Diffusion coefficient of an exclusion process with neighbour-dependent hopping

Each site of an infinite chain is empty (0) or holds a particle (1). Strings of adjacent sites change at these rates:
0100 ⇌ 0010: 1 both ways
0101 ⇌ 0011: 1 both ways
1100 ⇌ 1010: 4 both ways
1101 ⇌ 1011: 1 both ways
In equilibrium the sites are independent, and 0, 1 have probabilities 2/3, 1/3. Particles are conserved, so there is no gap: if nothing else is conserved, hydrodynamics predicts that a wave of small wave number k relaxes at the rate Dk². Bound the Green–Kubo coefficient D.

Bounds are rounded outwards (lower ones down, upper ones up). Percentages come from the printed bounds, and the one after “at least” is rounded down.

The density is 1/3, and the particle number's variance per site is χ = 2/9. By the Varadhan–Spohn formula, Dχ is the infimum of ΣPc(d + δG)². The sum is over the forward moves, of probability P, rate c and particle displacement d, and δG is the change in any weighted count G of local patterns. G = 0 gives Dχ ≤ (8/81) + (4/81) + (4/81)(4) + (2/81) = 10/27, so D ≤ 5/3.

Upper bounds. Let N count a pattern, with * for any site. Scaling one count optimally removes b²/A, where b = ΣPc·d·δG and A = ΣPc·δG². For G = N(11), the flux Pc splits by (d, δG) as (1, −1): 16/81, (1, 0): 10/81, (1, 1): 4/81. The best distinct gains from a pattern of up to 4 sites that contains no 0, alone or less its mirror image:
G | b | A | D ≤
N(11) | −4/27 | 20/81 | 1.267
N(1*1) | 4/27 | 100/243 | 1.427
N(111) | −4/81 | 68/729 | 1.550
N(1*11) | −8/243 | 80/729 | 1.623
N(11*1) | 8/243 | 64/729 | 1.612
N(1*11) − N(11*1) | −16/243 | 416/2187 | 1.565
Together, N(11) and N(1*11) − N(11*1) have A = [[540,144], [144,416]]/2187 and b = (−4/27, −16/243). The weights −A⁻¹b = (33/59, 9/59) remove b·A⁻¹b, and give D ≤ 1.249.

Lower bounds. Take other reversible rates a, of either sign, on the same moves, such that forward minus backward rates in a window equal h(window less its last site) − h(window less its first). Then ΣPa·δG = 0 for every G, and Cauchy–Schwarz gives Dχ ≥ (ΣPad)²/Σ(Pa²/c).
With each rule padded to 4 sites, take a = 6 for 0100→0010, 7 for 0101→0011, 7 for 1100→1010, 8 for 1101→1011. Then h = 6[*1*] + [*11] − [1*1] + [11*], where brackets test a pattern. So Dχ ≥ (40/27)²/(661/81), and D ≥ 800/661.
With each rule padded to 6 sites, take a = 7 for 001000→000100, 8 for 001001→000101, 8 for 101000→100100, 9 for 101001→100101, 10 for 001010→000110, 8 for 001011→000111, 11 for 101010→100110, 9 for 101011→100111, 10 for 011000→010100, 11 for 011001→010101, 8 for 111000→110100, 9 for 111001→110101, 10 for 011010→010110, 8 for 011011→010111, 8 for 111010→110110, 6 for 111011→110111. Then h = 7[**1**] + [**1*1] + 3[**11*] − 3[**111] − [*1**1] − 2[*1*1*] + 3[*1*11] + 3[*11**] − 3[*111*] − [1**1*] + [1*1**] + 3[11*1*] − 3[111**]. So Dχ ≥ (52/27)²/(3301/243), and D ≥ 1.228.

Optimizing over all patterns, or all such rates, within a window:
sites | independent choices of a | D ≥ | D ≤ | seconds
2 | – | – | 1.267 | 0.01
3 | – | – | 1.267 | <0.01
4 | 2 | 1.2105 | 1.2459 | <0.01
5 | – | – | 1.2452 | 0.01
6 | 4 | 1.229 | 1.24449 | 0.05
7 | – | – | 1.24438 | 0.2
8 | 10 | 1.2430 | 1.24433 | 0.6
10 | 32 | 1.24399 | – | 1

So 1.24399 ≤ D ≤ 1.24433, a width of 0.027% of the upper bound. The uncorrelated estimate G = 0 is too high by at least 33%. With the same rates at other densities (a on 8 sites, G on 7):
density | bound from G = 0 | D ≥ | D ≤
1/19 | 1.150 | 1.058 | 1.059
1/7 | 1.368 | 1.139 | 1.141
3/5 | 1.720 | 1.260 | 1.263
9/11 | 1.447 | 1.168 | 1.169